Beyond T2 with three-electron density matrices: thioacrolein (H₂CCHCHS) with its C1–C2–C3–S dihedral at 120°, (6e, 6o)

The model geometry is planar Cs, with these bond lengths in Å: C1–C2 1.35; C2–C3 1.45; C3–S 1.63; C1–H1 1.09; C1–H2 1.09; C2–H3 1.09; C3–H4 1.10. Angles: C3–C2–C1 122°, S–C3–C2 125°, H3–C2–C1 121°, H1–C1–C2 122°, H2–C1–C2 121°, H4–C3–C2 115°. Dihedrals: S–C3–C2–C1 180°, C3–C2–C1–H1 180°. From there the two halves turn rigidly about C2–C3, until the dihedral C1–C2–C3–S is 120°. H is the Coulomb Hamiltonian of 6 electrons in the 6 natural orbitals of a singlet CASSCF/6-31G solution, with 16 inner orbitals kept full. This finite model is defined by its integrals in double precision, and its lower bounds say nothing about the continuum.

Orbitals (main atomic weights):
1: σ(C2–C3); C3 2p 37%, C2 2p 37%
2: π(C1–C2); C2 2p 44%, C1 2p 39%
3: π(C3–S); S 3p 53%, C3 2p 31%
4: π*(C3–S); C3 2p 40%, S 3p 35%
5: π*(C1–C2); C2 2p 42%, C1 2p 34%
6: σ*(C2–C3); C2/C3 2s 39%, C2 2p 30%

The determinant Φ with occupations |222000⟩ lies at −513.3082 hartree. E is H's lowest singlet eigenvalue, in millihartree (mEh) from there, and −E will be called the correlation energy. How much of the gap that the two-electron conditions leave do the four three-electron conditions close, and which of them matter?

Energy bounds are rounded outwards (lower ones down, upper ones up). The gaps and percentages that follow come from the printed numbers.

⟨H⟩ is linear in the one- and two-electron density matrices (the moments), so its minimum under conditions that every state obeys is a lower bound, here certified in interval arithmetic. The minimizing moments are called the optimum. With annihilators a, occupations n = a†a and their total N, ⟨B†B⟩ ≥ 0 for any linear combination B of monomials aa (D), a†a† (Q) or a†a (G). For aaa (T1) or a†aa (T2), the three-electron terms cancel in ⟨B†B + BB†⟩ ≥ 0. The moments are spin-invariant, and obey the sum rules ⟨X(N − 6)⟩ = ⟨XS_z⟩ = 0 for X = 1 or a†a.

Full CI (175 singlet functions) gives a state Ψ with the leading weights |222000⟩ 0.884, |220200⟩ 0.037, |211110⟩ 0.021, |202020⟩ 0.016, |202110⟩ 0.0084, |220110⟩ 0.0061. Ψ proves E ≤ −84.3755 and is numerically exact, so a lower bound's gap to that is its own slack. With two-electron moments alone:
conditions | E ≥ | gap | gap over −E | seconds
DQG | −90.03 | 5.6545 | 6.7% | 0.3
DQG+T1 | −85.351 | 0.9755 | 1.2% | 0.6
DQG+T1+T2 | −84.4890 | 0.1135 | 0.13% | 2.9

T1 and T2 each ask only that a sum of two squares be positive. With three-electron moments as further unknowns, each square can be held positive alone: ⟨B†B⟩ ≥ 0 for B of type aaa (D3) and a†a†a† (Q3), which add up to T1, and a†aa (E3) and a†a†a (F3), which add up to T2. The sum rules, now also with X = a†a†aa, tie the 20 electron triples to the 15 pairs. The unknowns grow from 372 to 3,067, and the new conditions are matrices of these sizes.
operators | size
D3, Q3, spin 1/2 | 70
D3, Q3, spin 3/2 | 20
E3, F3, spin 1/2 | 216
E3, F3, spin 3/2 | 90

Each line below adds some of them to DQG+T1+T2. An eigenvalue is the least value of a condition's mean square over B with coefficients of norm 1, and the last column has those below −10⁻⁵ of the conditions left out, at the optimum found. That optimum is uncertified. Its three-electron moments do not enter ⟨H⟩ and need not be unique, so one violated inequality can sometimes be mended at no cost, even where the whole condition cannot.
added | E ≥ | gap over −E | share of the DQG+T1+T2 gap closed | seconds | eigenvalues
D3 and Q3 | −84.4881 | 0.13% | 0.8% | 61 | E3 −0.0017, F3 −0.0018
E3 | −84.3998 | 0.029% | 79% | 68 | Q3 −0.00019, F3 −0.00025
F3 | −84.4037 | 0.033% | 75% | 68 | D3 −0.00024, Q3 −0.00001, E3 −0.00031
E3 and F3 | −84.3804 | 0.0058% | 96% | 89 | –
all four | −84.3801 | 0.0055% | 96% | 115 | –

With D3 and Q3, the optimum violates F3, for example on orbitals 1 [σ(C2–C3)], 3 [π(C3–S)] and 6 [σ*(C2–C3)]. Take B₁ = a†₃↑a†₆↓a₁↓ and B₂ = a†₁↑a†₃↑a₆↑.
rounded mean of | Ψ | optimum
B₁†B₁ = n₁↓(1−n₃↑)(1−n₆↓) = n₁↓ − n₁↓n₃↑ − n₁↓n₆↓ + n₁↓n₃↑n₆↓ | 0.06283 | 0.06306
B₂†B₂ = (1−n₁↑)(1−n₃↑)n₆↑ | 0.00051 | 0.00030
B₁†B₂ = −(1−n₃↑)a†₁↑a†₁↓a₆↓a₆↑ | 0.00513 | 0.00512
In the last column the cross term's size exceeds the Cauchy–Schwarz limit √(0.06306×0.00030) = 0.00435. For B = B₁ − 10B₂, ⟨B†B⟩ = 0.06306 + 100×0.00030 − 20×0.00512 = −0.00934, against 0.01123 in Ψ. T2 lets this pass, because the optimum's ⟨BB†⟩ is about 91, which makes up for it. Imposing this 2×2 block alone gains next to nothing.

With F3, the optimum violates E3, for example on orbitals 1 [σ(C2–C3)], 2 [π(C1–C2)], 5 [π*(C1–C2)] and 6 [σ*(C2–C3)]. Take B₁ = a†₅↓a₁↓a₁↑, B₂ = a†₅↓a₂↓a₂↑ and B₃ = a†₅↓a₆↓a₆↑.
rounded mean of | Ψ | optimum
B₁†B₁ = n₁↑n₁↓(1−n₅↓) = n₁↑n₁↓ − n₁↑n₁↓n₅↓ | 0.946390 | 0.946362
B₂†B₂ = n₂↑n₂↓(1−n₅↓) | 0.931292 | 0.931260
B₃†B₃ = (1−n₅↓)n₆↑n₆↓ | 0.005914 | 0.005900
B₁†B₂ = (1−n₅↓)a†₁↑a†₁↓a₂↓a₂↑ | 0.001352 | 0.001387
B₁†B₃ = (1−n₅↓)a†₁↑a†₁↓a₆↓a₆↑ | −0.074504 | −0.074520
B₂†B₃ = (1−n₅↓)a†₂↑a†₂↓a₆↓a₆↑ | −0.005830 | −0.005974
For B = 11B₁ + B₂ + 138B₃, the last column gives ⟨B†B⟩ = 121×0.946362 + 0.931260 + 19044×0.005900 + 22×0.001387 − 3036×0.074520 − 276×0.005974 = −0.060368, against 0.297218 in Ψ. T2 lets this pass, because the optimum's ⟨BB†⟩ is about 807, which makes up for it. Imposing this 3×3 block alone gains next to nothing.

The optima can be compared with Ψ. In this selection, n with no arrow counts both spins, and S is an orbital's spin.
rounded mean of | Ψ | all four | DQG+T1+T2 | DQG
n₁ | 1.983 | 1.983 | 1.983 | 1.979
n₂ | 1.905 | 1.905 | 1.905 | 1.903
n₃ | 1.872 | 1.872 | 1.871 | 1.863
n₄ | 0.134 | 0.134 | 0.134 | 0.142
n₅ | 0.089 | 0.089 | 0.090 | 0.092
n₆ | 0.017 | 0.017 | 0.017 | 0.021
a†₄↑a†₄↓a₃↓a₃↑ | −0.190 | −0.190 | −0.190 | −0.206
a†₅↑a†₅↓a₂↓a₂↑ | −0.129 | −0.129 | −0.129 | −0.138
a†₆↑a†₆↓a₁↓a₁↑ | −0.078 | −0.078 | −0.078 | −0.087
S₄·S₅ | −0.026 | −0.026 | −0.026 | −0.021
S₂·S₃ | −0.019 | −0.019 | −0.019 | −0.014

So −84.3801 ≤ E ≤ −84.3755. The three-electron conditions divide the gap by about 0.1135/0.0046 = 25, for 40 times the run time.